The dipole moment μ_z of thiirane from density matrices under an energy cap

Thiirane, C₂H₄S, has the SMILES C1CS1, whose order numbers its heavy atoms. The conformer taken has these (x, y, z) in Å and their images under x → −x and y → −y: C1 (0, −0.75, 0.06), S3 (0, 0, −1.56), H on C1 (−0.91, −1.25, 0.36). Ĥ is the Coulomb Hamiltonian of 8 electrons (24 more are frozen) in 8 orbitals: 1a₂² 4b₂² 8a₁² 3b₁² of Hartree–Fock (RHF) in cc-pVDZ, and the span of their 4 most occupied MP2 natural virtuals. Its rounded integrals define a finite-basis problem, not the continuum one. Energies are in mEh, with totals counted from E(RHF) = −475.570 Eh. The Fock levels are 1a₂ −542 (52% on H), 4b₂ −438 (55% on S3), 8a₁ −434 (38% on S3), 3b₁ −345 (92% on S3), 5b₂ 255 (41% on S3), 9a₁ 430, 4b₁ 695 and 2a₂ 745. Percentages are uncertified weights of orbitals on atoms (all H together) and, below, of vectors in excitations i → a of the RHF determinant (only the largest are listed).

ψ is the lowest of 468 ¹A₁ states (in C₂v), and A is the dipole moment μ_z, Σqz over all charges q, about the centre of nuclear charge (in D). Operators are projected on these states. Enclose ⟨A⟩ in ψ by semidefinite programs over the 316 elements of the one- and two-electron density matrices, given the electron number N, the spin S and an upper bound U on the energy. Bounds are rounded outwards. Widths are taken from the printed bounds; other table entries, intermediate steps and diagnostics use unrounded values.

The one-electron matrix of A has the rounded eigenvalues −4.56, −2.7, −2.14, 0.4, 3.22, 4.13, 4.6, 5.26, and the frozen electrons add 3.71. Filling the unrounded ones from either end with 4 pairs gives A₋ = −14.3 ≤ A ≤ A₊ = 38.2. Shell by shell, RHF gives 3.714 (frozen electrons) − 2×4.447 (1a₂) + 2×0.436 (4b₂) − 2×0.139 (8a₁) + 2×3.306 (3b₁) ≈ 2.03. Every state has ⟨O†O⟩ ≥ 0 for O ~ aa (D), a†a† (Q) and a†a (G), and ⟨O†O + OO†⟩ ≥ 0 for aaa (T1) and a†aa (T2). For O ~ a†a that keep its spin and spatial symmetry, the eigenstate ψ also obeys 4 Brillouin equations ⟨[Ĥ, O]⟩ = 0 (B) and, being the lowest, stability, ⟨[O†, [Ĥ, O]]⟩ ≥ 0 (St). So ⟨A⟩ lies between the extremes of A over all density matrices that pass these tests and have ⟨Ĥ⟩ ≤ U; no gap is needed. With U = −51.84, from full CI, verified dual solutions give these intervals, whose widths are in units of 0.160, the distance from RHF's 2.026 to the uncertified true 2.186:
conditions | largest block | seconds | energy ≥ | ⟨A⟩ | width
D and occupations ≤ 2 | 12 | 0.17 | −1312 | [−11.7, 18.0] | 190
DQ | 12 | 0.21 | −254 | [−2.8, 9.6] | 78
DQG | 16 | 0.41 | −62 | [0.7, 3.8] | 19
DQG + B | 16 | 0.37 | −62 | [2.05, 2.49] | 2.8
DQG + T1 + T2 | 128 | 8.4 | −52.00 | [2.00, 2.37] | 2.3
DQG + T1 + T2 + B | 128 | 8.2 | −52.00 | [2.166, 2.209] | 0.27

B removes 86% of the DQG width. It cannot raise the energy bound, since the relaxed set is closed under orbital rotations. T1 and T2 take the distance from that bound to U from 10.16 to 0.16, for which a square-root law predicts a width of 3.1×√(0.16/10.16) ≈ 0.39; it is 0.37. Keeping occupations between 0 and 2, DQG + B gives [1.96, 2.58] without D, [2.02, 2.54] without Q and [1.3, 7.0] without G.

On states of this N and S, with the squares O†O sorted by O's spin, the DQG certificates read, with rounded multipliers, A − 0.7 ⪰ 0.0713(U − Ĥ) + squares, whose mean in ψ includes 64% from singlet G, 14% from triplet G and 11% from triplet D; and 3.8 − A ⪰ 0.0723(U − Ĥ) + squares, whose mean in ψ includes 65% from singlet G, 13% from triplet G and 11% from triplet D. DQG's extreme one-electron density matrices (uncertified) differ most in:
element | of A | at the minimum | in ψ | at the maximum
4b₂–5b₂ | 3.4 | −0.098 | 0.010 | 0.126
8a₁–9a₁ | 3.08 | −0.064 | 0.011 | 0.088
3b₁–4b₁ | 2.38 | −0.051 | −0.012 | 0.024
1a₂–2a₂ | 0.94 | −0.014 | 0.003 | 0.024
The minimum has |⟨[Ĥ, O]⟩| = 180 for the rotation of 4b₂ into 5b₂, and a violated doublet T2 condition, led by a†(4b₂) a(4b₂) a(5b₂). The maximum has |⟨[Ĥ, O]⟩| = 180 for the rotation of 4b₂ into 5b₂, and a violated doublet T2 condition, led by a†(4b₂) a(4b₂) a(5b₂).

Looser caps give these intervals, beside the extremes over genuine states under the same cap:
cap U | all ¹A₁ states (uncertified) | DQG | DQG + B | DQG + B + St
none | – | [−14.3, 38.2] | [−4.9, 35.2] | [−2.2, 21.7]
0 (RHF) | [−1.1, 5.5] | [−1.4, 5.9] | [1.6, 3.1] | [1.6, 3.1]
−50.4 (CISD) | [1.6, 2.7] | [0.6, 3.9] | [2.04, 2.51] | [2.04, 2.51]
−51.84 (full CI) | [2.145, 2.226] | [0.7, 3.8] | [2.05, 2.49] | [2.05, 2.49]

Under the RHF and CISD caps, DQG + B gives a narrower interval than perfect knowledge of which density matrices belong to states would. With no cap, B and St leave 46% of DQG's interval, and B alone 76%. The RHF value, 2.0261, is first excluded by DQG + B, and DQG + T1 + T2 + B proves that correlation in this space raises ⟨A⟩ by 0.139 to 0.183 D. ⟨A⟩ is positive, as DQG is the first to prove.